# Bounds from the two-particle reduced Hamiltonian: two C–O π bonds and one lone pair of glyoxylic acid with the three bonds at C2 each 8° out of plane

Glyoxylic acid (C₂H₂O₃, SMILES O=CC(=O)O, with its heavy atoms numbered from the left), with the three bonds at C2 each 8° out of plane. Bond lengths in Å: O1–C2 1.19; C3–O4 1.20. We keep 6 electrons in 5 localized RHF/6-31G orbitals, and freeze the other 32. Filled in the mean field: 1 = p(O5), 2 = π(C3–O4), 3 = π(O1–C2). Empty: 4 = π*(O1–C2), 5 = π*(C3–O4). Only the repulsion integrals that round to at least 20 millihartree in size are kept, and the mean field of the others is included in h.

H = Σ h_pq E_pq + ½ Σ (pq|rs) (E_pq E_rs − δ_qr E_ps), where E_pq = a†_p↑ a_q↑ + a†_p↓ a_q↓. It is defined by these rounded integrals, in units of 5 millihartree, with h_pq = h_qp and (pq|rs) = (qp|rs) = (rs|pq). Any others are zero.
h11 = −453, h22 = −420, h33 = −385, h44 = −317, h55 = −362, h12 = −16, h13 = −4, h15 = 6, h23 = −7, h24 = 4, h25 = −17, h34 = −3, h35 = −4, h45 = 18
(11|11) = 143, (11|22) = 54, (11|33) = 40, (11|44) = 41, (11|55) = 74, (22|22) = 118, (22|33) = 39, (22|44) = 43, (22|55) = 102, (33|33) = 111, (33|44) = 107, (33|55) = 46, (44|44) = 114, (44|55) = 50, (55|55) = 109
(15|15) = 11, (25|25) = 30, (34|34) = 35
(11|15) = −24, (11|25) = 12, (22|15) = 12, (22|24) = 7, (22|25) = −20, (22|34) = −6, (22|35) = 5, (33|24) = −5, (33|25) = 7, (33|34) = 16, (33|35) = −7, (44|24) = −5, (44|25) = 7, (44|35) = −6, (55|15) = 9, (55|24) = 5, (55|25) = 4, (55|34) = −7, (55|35) = 6
(12|25) = 7, (34|45) = −4

Proved bounds are rounded outwards, and the gaps between them come from the printed numbers. Means, estimates and other approximate numbers below are rounded one at a time, so a list of them can miss its exact total in the last digit, and one that shows as zero may just be small. The bounds and gains that are used to compare choices come from unrounded coefficients, so a proof with rounded ones can differ from them. Choices that are combined are tuned again together, so their gains do not simply add.

The aim is to bound the lowest energy E of 6 electrons from below, with a proof that diagonalizes only a two-particle matrix.

## A trial state

H is small enough to diagonalize numerically, so we use the ground state and its energy to choose a short trial state, allowing up to nine configurations and 36 determinants in all. For an upper bound, mix these configurations, where |22↑↓0⟩ means a†_1↑ a†_1↓ a†_2↑ a†_2↓ a†_3↑ a†_4↓ acting on the vacuum, and so on:
φ1 = |22200⟩
φ2 = |22020⟩
φ3 = |20202⟩
φ4 = |02202⟩
φ5 = |20022⟩
φ6 = |22↑↓0⟩ − |22↓↑0⟩
φ7 = |220↑↓⟩ − |220↓↑⟩
φ8 = |2↑20↓⟩ − |2↓20↑⟩
φ9 = |↑↓202⟩ − |↓↑202⟩
The determinant |22200⟩ has the energy −2·453 − 2·420 − 2·385 + 143 + 118 + 111 + 4·54 + 4·40 + 4·39 = −1612. By the Slater–Condon rules, the lower triangle of ⟨φi|H + 1612|φj⟩ is
φ1: 0
φ2: 35, 159
φ3: 30, 0, 193
φ4: 11, 0, 0, 304
φ5: 0, 30, 35, 0, 352
φ6: 2, −30, 0, 0, 0, 218
φ7: 0, 36, 0, 0, 0, −8, 386
φ8: 2, 0, 50, 0, 0, 0, 0, 230
φ9: 0, 0, −32, −32, 0, 0, 0, 22, 344
Take ψ = 50 φ1 − 11 φ2 − 8 φ3 − 2 φ4 + 2 φ5 − 2 φ6 + φ7 + φ8 − φ9. Then ⟨ψ|H + 1612|ψ⟩ = −34857 and ⟨ψ|ψ⟩ = 2707, so E ≤ −1612 − 34857/2707 ≤ −1624.87.

## Putting every pair in the lowest pair state

Each of N particles belongs to N − 1 pairs, so H is the sum over all pairs of M/(N − 1), where M = h(1) + h(2) + (N − 1) v(1, 2) is Coleman's reduced Hamiltonian for two particles, and v is the repulsion. If M's lowest eigenvalue is m, then M − m is a sum of projectors on pair states, each of which contributes the square of an operator that removes a pair. There are N(N − 1)/2 pairs, so E ≥ N m/2.

Write s12 for the singlet pair state of orbitals 1 and 2, t12 for their triplets, and so on. The diagonal of M is 2 h_pp + (N − 1)(pp|pp) for s_pp, and h_pp + h_qq + (N − 1)((pp|qq) ± (pq|pq)) for s_pq and t_pq. All eigenvalues below include the off-diagonal elements too, and were bounded in exact arithmetic.

With N = 6 electrons, the diagonal is
s11 −191, s12 −603, s13 −638, s14 −565, s15 −390, s22 −250, s23 −610, s24 −522, s25 −122, s33 −215, s34 8, s35 −517, s44 −64, s45 −429, s55 −179
t12 −603, t13 −638, t14 −565, t15 −500, t23 −610, t24 −522, t25 −422, t34 −342, t35 −517, t45 −429
Its lowest singlet and triplet eigenvalues are at least −654.75 and −650.56, so E ≥ −3·654.75 = −1964.25.

The same can be done with the 4 holes. The completely filled state has the energy −1047. Holes repel each other as electrons do, and their one-particle matrix is minus the Fock matrix of that state, h′_pq = −h_pq − Σ_r (2 (pq|rr) − (pr|rq)):
h′11 = −97, h′22 = −144, h′33 = −155, h′44 = −244, h′55 = −250, h′12 = 16, h′13 = 4, h′15 = −8, h′23 = 7, h′24 = −6, h′25 = −19, h′34 = 13, h′35 = 3, h′45 = −18

With N = 4 holes, the diagonal is
s11 235, s12 −79, s13 −132, s14 −218, s15 −92, s22 66, s23 −182, s24 −259, s25 2, s33 23, s34 27, s35 −267, s44 −146, s45 −344, s55 −173
t12 −79, t13 −132, t14 −218, t15 −158, t23 −182, t24 −259, t25 −178, t34 −183, t35 −267, t45 −344
Its lowest singlet and triplet eigenvalues are at least −355.14 and −345.95, so E ≥ −1047 − 2·355.14 = −1757.28.

Holes do better, so go on with holes. The bound is still about 132.4 below the upper bound.

## Limits on how the pairs can be distributed

From now on let s12 and t12 also stand for the mean numbers of hole pairs in those states, and n1 for the mean number of holes in orbital 1. Counting pairs gives 3 n1 = 2 s11 + Σ_q (s1q + t1q), over q ≠ 1. The bound lets all 6 pairs sit in one state, which fermions can't do. None of these quantities can be negative:
- 3 − Σ s, summed over all singlet states, which is half the excess of the total spin squared over its least value.
- 1 − n_p + s_pp, 2 − n_p − n_q + 2 s_pq and 6 − 3 n_p − 3 n_q + 2 t_pq, from squaring the operators that add a pair of holes (the D condition).
- n_p − 2 s_pp, n_p + s_pq − t_pq and 3 n_p − 3 s_pq − t_pq, from squaring the operators that flip a spin in p, or move a particle from p to q without or with a spin matrix (the G condition).
Subtracting any positive multiples of them from H only lowers it, and changes only the diagonal of M and a constant. Subtracting x s_pq or x t_pq lowers that element by 3x, and subtracting x n_p lowers each element by x for each of its particles in p.

Optimizing all 71 quantities together shows that they could raise the bound to about −1678.59 (computed, not proved), and we look for a short proof that comes close to that. We add a few quantities at a time, and stop when the rest would close little of the gap to the upper bound.

## Round 1

The bound so far would be reached by about these numbers of pairs, after sharing out any under 0.1 among the rest:
s44 = 0.13, s45 = 5.74, s55 = 0.13
They imply n ≈ (0.00, 0.00, 0.00, 2.00, 2.00), against (0.00, 0.05, 0.10, 1.90, 1.94) in ψ. By itself a quantity can help only if it is negative for these numbers, and it can be used most heavily if it is nearly zero in ψ. Each table has a selection of the quantities not yet subtracted. Of those that are clearly negative, it has up to seven that are most negative compared with their effect on M, and any with Σ s. Of those that are clearly positive, it has the one that is smallest in ψ. The last column is what each quantity would add alone, with the best multiples (computed, not proved).

| quantity | for these numbers | in ψ | gain |
| --- | --- | --- | --- |
| 3 − Σ s | −3.00 | 0.00 | 9.2 |
| 1 − n4 + s44 | −0.87 | 0.05 | 39.0 |
| 1 − n5 + s55 | −0.87 | 0.03 | 34.8 |
| n5 − 2 s55 | 1.74 | 0.00 | 0.0 |
| 6 − 3 n4 − 3 n5 + 2 t45 | −6.00 | 0.01 | 9.2 |
| 3 n4 − 3 s45 − t45 | −11.22 | 0.16 | 18.3 |
| 3 n5 − 3 s45 − t45 | −11.22 | 0.28 | 18.2 |

Optimizing these together, and leaving out those that add little, leads us to subtract
14(3 − Σ s) + 59.3(1 − n4 + s44) + 47.5(1 − n5 + s55)

This leaves the constant 148.8 to pay, and the diagonal of M becomes
s11 277, s12 −37, s13 −90, s14 −116.7, s15 −2.5, s22 108, s23 −140, s24 −157.7, s25 91.5, s33 65, s34 128.3, s35 −177.5, s44 −163.3, s45 −195.2, s55 −178.5
t12 −79, t13 −132, t14 −158.7, t15 −110.5, t23 −182, t24 −199.7, t25 −130.5, t34 −123.7, t35 −219.5, t45 −237.2
Its lowest singlet and triplet eigenvalues are at least −242.36 and −242.36, so E ≥ −1047 − 2·242.36 − 148.8 = −1680.52.

## Where the slack is

As we saw, all the quantities together give about −1678.59. They only change the diagonal of M. The full D, Q and G conditions, whose squares also mix different orbitals, would give about −1625.34 with the same limit on the spin (both computed, not proved).

The lower bound is at most 55.65 below the upper bound. Evaluating each nonnegative part in ψ shows where that slack lies.

| part | slack |
| --- | --- |
| 14(3 − Σ s) | 0.00 |
| 59.3(1 − n4 + s44) | 2.74 |
| 47.5(1 − n5 + s55) | 1.30 |
| the pairs above the lowest eigenvalue of M | 51.61 |

## Result

So −1680.52 ≤ E ≤ −1624.87 is proved for this Hamiltonian. The window is 55.65 wide (about 278 millihartree). Diagonalizing in floating point gives E ≈ −1625.22, which isn't part of the proof.

# The same method for two C–O π bonds and one lone pair of glyoxylic acid with the three bonds at C2 each 40° out of plane

Glyoxylic acid (C₂H₂O₃, SMILES O=CC(=O)O, with its heavy atoms numbered from the left), with the three bonds at C2 each 40° out of plane. Bond lengths in Å: O1–C2 1.19; C3–O4 1.20. We keep 6 electrons in 5 localized RHF/6-31G orbitals, and freeze the other 32. Filled in the mean field: 1 = p(O5), 2 = π(C3–O4), 3 = π(O1–C2). Empty: 4 = π*(O1–C2), 5 = π*(C3–O4). Only the repulsion integrals that round to at least 20 millihartree in size are kept, and the mean field of the others is included in h.

H = Σ h_pq E_pq + ½ Σ (pq|rs) (E_pq E_rs − δ_qr E_ps), where E_pq = a†_p↑ a_q↑ + a†_p↓ a_q↓. It is defined by these rounded integrals, in units of 5 millihartree, with h_pq = h_qp and (pq|rs) = (qp|rs) = (rs|pq). Any others are zero.
h11 = −461, h22 = −432, h33 = −416, h44 = −330, h55 = −375, h12 = −14, h13 = −7, h14 = 4, h15 = 7, h23 = −11, h25 = −19, h34 = −8, h35 = −19, h45 = 1
(11|11) = 145, (11|22) = 53, (11|33) = 46, (11|44) = 44, (11|55) = 72, (22|22) = 122, (22|33) = 45, (22|44) = 44, (22|55) = 99, (33|33) = 102, (33|44) = 106, (33|55) = 58, (44|44) = 116, (44|55) = 55, (55|55) = 109
(15|15) = 10, (25|25) = 28, (34|34) = 34, (35|35) = 4
(11|14) = −4, (11|15) = −22, (11|25) = 11, (11|35) = 5, (22|15) = 11, (22|25) = −22, (22|35) = 8, (33|25) = 10, (33|34) = 8, (33|35) = −7, (44|23) = −4, (44|25) = 8, (44|34) = 4, (44|35) = −9, (55|15) = 9, (55|23) = 5, (55|25) = 5, (55|35) = 10
(12|25) = 5, (34|45) = −7

The aim is to bound the lowest energy E of 6 electrons from below, with a proof that diagonalizes only a two-particle matrix.

## A trial state

H is small enough to diagonalize numerically, so we use the ground state and its energy to choose a short trial state, allowing up to nine configurations and 36 determinants in all. For an upper bound, mix these configurations, where |2↑20↓⟩ means a†_1↑ a†_1↓ a†_2↑ a†_3↑ a†_3↓ a†_5↓ acting on the vacuum, and so on:
φ1 = |22200⟩
φ2 = |22020⟩
φ3 = |20202⟩
φ4 = |02202⟩
φ5 = |20022⟩
φ6 = |2↑20↓⟩ − |2↓20↑⟩
φ7 = |2↑↓20⟩ − |2↓↑20⟩
The determinant |22200⟩ has the energy −2·461 − 2·432 − 2·416 + 145 + 122 + 102 + 4·53 + 4·46 + 4·45 = −1673. By the Slater–Condon rules, the lower triangle of ⟨φi|H + 1673|φj⟩ is
φ1: 0
φ2: 34, 174
φ3: 28, 0, 201
φ4: 10, 0, 0, 304
φ5: 0, 28, 34, 0, 375
φ6: 2, 0, 56, 0, 0, 224
φ7: 0, −38, 0, 0, 0, 14, 378
Take ψ = 50 φ1 − 10 φ2 − 7 φ3 − 2 φ4 + φ5 + φ6 − φ7. Then ⟨ψ|H + 1673|ψ⟩ = −28566 and ⟨ψ|ψ⟩ = 2658, so E ≤ −1673 − 28566/2658 ≤ −1683.74.

## Putting every pair in the lowest pair state

All eigenvalues below include the off-diagonal elements too, and were bounded in exact arithmetic.

With N = 6 electrons, the diagonal is
s11 −197, s12 −628, s13 −647, s14 −571, s15 −426, s22 −254, s23 −623, s24 −542, s25 −172, s33 −322, s34 −46, s35 −481, s44 −80, s45 −430, s55 −205
t12 −628, t13 −647, t14 −571, t15 −526, t23 −623, t24 −542, t25 −452, t34 −386, t35 −521, t45 −430
Its lowest singlet and triplet eigenvalues are at least −669.6 and −660.44, so E ≥ −3·669.6 = −2008.8.

The same can be done with the 4 holes. The completely filled state has the energy −1098. Holes repel each other as electrons do, and their one-particle matrix is minus the Fock matrix of that state, h′_pq = −h_pq − Σ_r (2 (pq|rr) − (pr|rq)):
h′11 = −104, h′22 = −144, h′33 = −158, h′44 = −250, h′55 = −260, h′12 = 14, h′13 = 7, h′15 = −11, h′23 = 9, h′25 = −22, h′34 = −4, h′35 = 1, h′45 = −1

With N = 4 holes, the diagonal is
s11 227, s12 −89, s13 −124, s14 −222, s15 −118, s22 78, s23 −167, s24 −262, s25 −23, s33 −10, s34 12, s35 −232, s44 −152, s45 −345, s55 −193
t12 −89, t13 −124, t14 −222, t15 −178, t23 −167, t24 −262, t25 −191, t34 −192, t35 −256, t45 −345
Its lowest singlet and triplet eigenvalues are at least −352.13 and −346.41, so E ≥ −1098 − 2·352.13 = −1802.26.

Holes do better, so go on with holes. The bound is still about 118.5 below the upper bound.

## Limits on how the pairs can be distributed

From now on let s12 and t12 also stand for the mean numbers of hole pairs in those states, and n1 for the mean number of holes in orbital 1. Counting pairs gives 3 n1 = 2 s11 + Σ_q (s1q + t1q), over q ≠ 1. None of these quantities can be negative:
- 3 − Σ s, summed over all singlet states, which is half the excess of the total spin squared over its least value.
- 1 − n_p + s_pp, 2 − n_p − n_q + 2 s_pq and 6 − 3 n_p − 3 n_q + 2 t_pq, from squaring the operators that add a pair of holes (the D condition).
- n_p − 2 s_pp, n_p + s_pq − t_pq and 3 n_p − 3 s_pq − t_pq, from squaring the operators that flip a spin in p, or move a particle from p to q without or with a spin matrix (the G condition).
Subtracting x s_pq or x t_pq lowers that element by 3x, and subtracting x n_p lowers each element by x for each of its particles in p.

Optimizing all 71 quantities together shows that they could raise the bound to about −1711.03 (computed, not proved), and we look for a short proof that comes close to that.

## Round 1

The bound so far would be reached by about these numbers of pairs, after sharing out any under 0.1 among the rest:
s45 = 6
They imply n ≈ (0.00, 0.00, 0.00, 2.00, 2.00), against (0.00, 0.04, 0.08, 1.92, 1.96) in ψ. The last column is what each quantity would add alone, with the best multiples (computed, not proved).

| quantity | for these numbers | in ψ | gain |
| --- | --- | --- | --- |
| 3 − Σ s | −3.00 | 0.00 | 5.7 |
| 1 − n4 + s44 | −1.00 | 0.04 | 65.8 |
| n4 − 2 s44 | 2.00 | 0.00 | 0.0 |
| 1 − n5 + s55 | −1.00 | 0.02 | 55.5 |
| 6 − 3 n4 − 3 n5 + 2 t45 | −6.00 | 0.00 | 5.7 |
| 3 n4 − 3 s45 − t45 | −12.00 | 0.12 | 11.4 |
| 3 n5 − 3 s45 − t45 | −12.00 | 0.23 | 11.4 |

Optimizing these together, and leaving out those that add little, leads us to subtract
48.4(1 − n4 + s44) + 21.5(1 − n5 + s55) + 1.9(3 n4 − 3 s45 − t45)

This leaves the constant 69.9 to pay, and the diagonal of M becomes
s11 227, s12 −89, s13 −124, s14 −179.3, s15 −96.5, s22 78, s23 −167, s24 −219.3, s25 −1.5, s33 −10, s34 54.7, s35 −210.5, s44 −211.8, s45 −263.7, s55 −214.5
t12 −89, t13 −124, t14 −179.3, t15 −156.5, t23 −167, t24 −219.3, t25 −169.5, t34 −149.3, t35 −234.5, t45 −275.1
Its lowest singlet and triplet eigenvalues are at least −277.17 and −277.17, so E ≥ −1098 − 2·277.17 − 69.9 = −1722.24.

## Round 2

The bound so far would be reached by about these numbers of pairs, after sharing out any under 0.1 among the rest:
s35 = 1.04, s44 = 0.29, s45 = 0.33, s55 = 1.33, t45 = 3.01
They imply n ≈ (0.00, 0.00, 0.35, 1.31, 2.35).

| quantity | for these numbers | in ψ | gain |
| --- | --- | --- | --- |
| n4 − 2 s44 | 0.73 | 0.00 | 0.0 |
| 2 − n1 − n5 + 2 s15 | −0.35 | 0.04 | 3.1 |
| 6 − 3 n1 − 3 n5 + 2 t15 | −1.04 | 0.12 | 4.0 |
| 6 − 3 n2 − 3 n5 + 2 t25 | −1.04 | 0.01 | 4.6 |
| 6 − 3 n3 − 3 n5 + 2 t35 | −2.08 | 0.12 | 7.0 |
| 3 n3 − 3 s35 − t35 | −2.08 | 0.00 | 9.2 |
| 2 − n4 − n5 + 2 s45 | −0.99 | 0.00 | 3.7 |
| n4 + s45 − t45 | −1.37 | 0.04 | 4.1 |

Optimizing these together with the ones subtracted earlier, and leaving out those that add little, leads us to subtract, in all,
42.3(1 − n4 + s44) + 39.8(1 − n5 + s55) + 4.1(6 − 3 n3 − 3 n5 + 2 t35) + 6.8(3 n3 − 3 s35 − t35) + 1.4(3 n4 − 3 s45 − t45)

This leaves the constant 106.7 to pay, and the diagonal of M becomes
s11 227, s12 −89, s13 −132.1, s14 −183.9, s15 −65.9, s22 78, s23 −175.1, s24 −223.9, s25 29.1, s33 −26.2, s34 42, s35 −126.8, s44 −202.7, s45 −242.2, s55 −208.2
t12 −89, t13 −132.1, t14 −183.9, t15 −125.9, t23 −175.1, t24 −223.9, t25 −138.9, t34 −162, t35 −216.2, t45 −250.6
Its lowest singlet and triplet eigenvalues are at least −253.75 and −253.72, so E ≥ −1098 − 2·253.75 − 106.7 = −1712.2.

## Where the slack is

As we saw, all the quantities together give about −1711.03. They only change the diagonal of M. The full D, Q and G conditions, whose squares also mix different orbitals, would give about −1684.26 with the same limit on the spin (both computed, not proved).

The lower bound is at most 28.46 below the upper bound.

| part | slack |
| --- | --- |
| 42.3(1 − n4 + s44) | 1.64 |
| 39.8(1 − n5 + s55) | 0.81 |
| 4.1(6 − 3 n3 − 3 n5 + 2 t35) | 0.50 |
| 6.8(3 n3 − 3 s35 − t35) | 0.02 |
| 1.4(3 n4 − 3 s45 − t45) | 0.17 |
| the pairs above the lowest eigenvalue of M | 25.32 |

## Result

So −1712.20 ≤ E ≤ −1683.74 is proved for this Hamiltonian. The window is 28.46 wide (about 142 millihartree). Diagonalizing in floating point gives E ≈ −1684.11, which isn't part of the proof.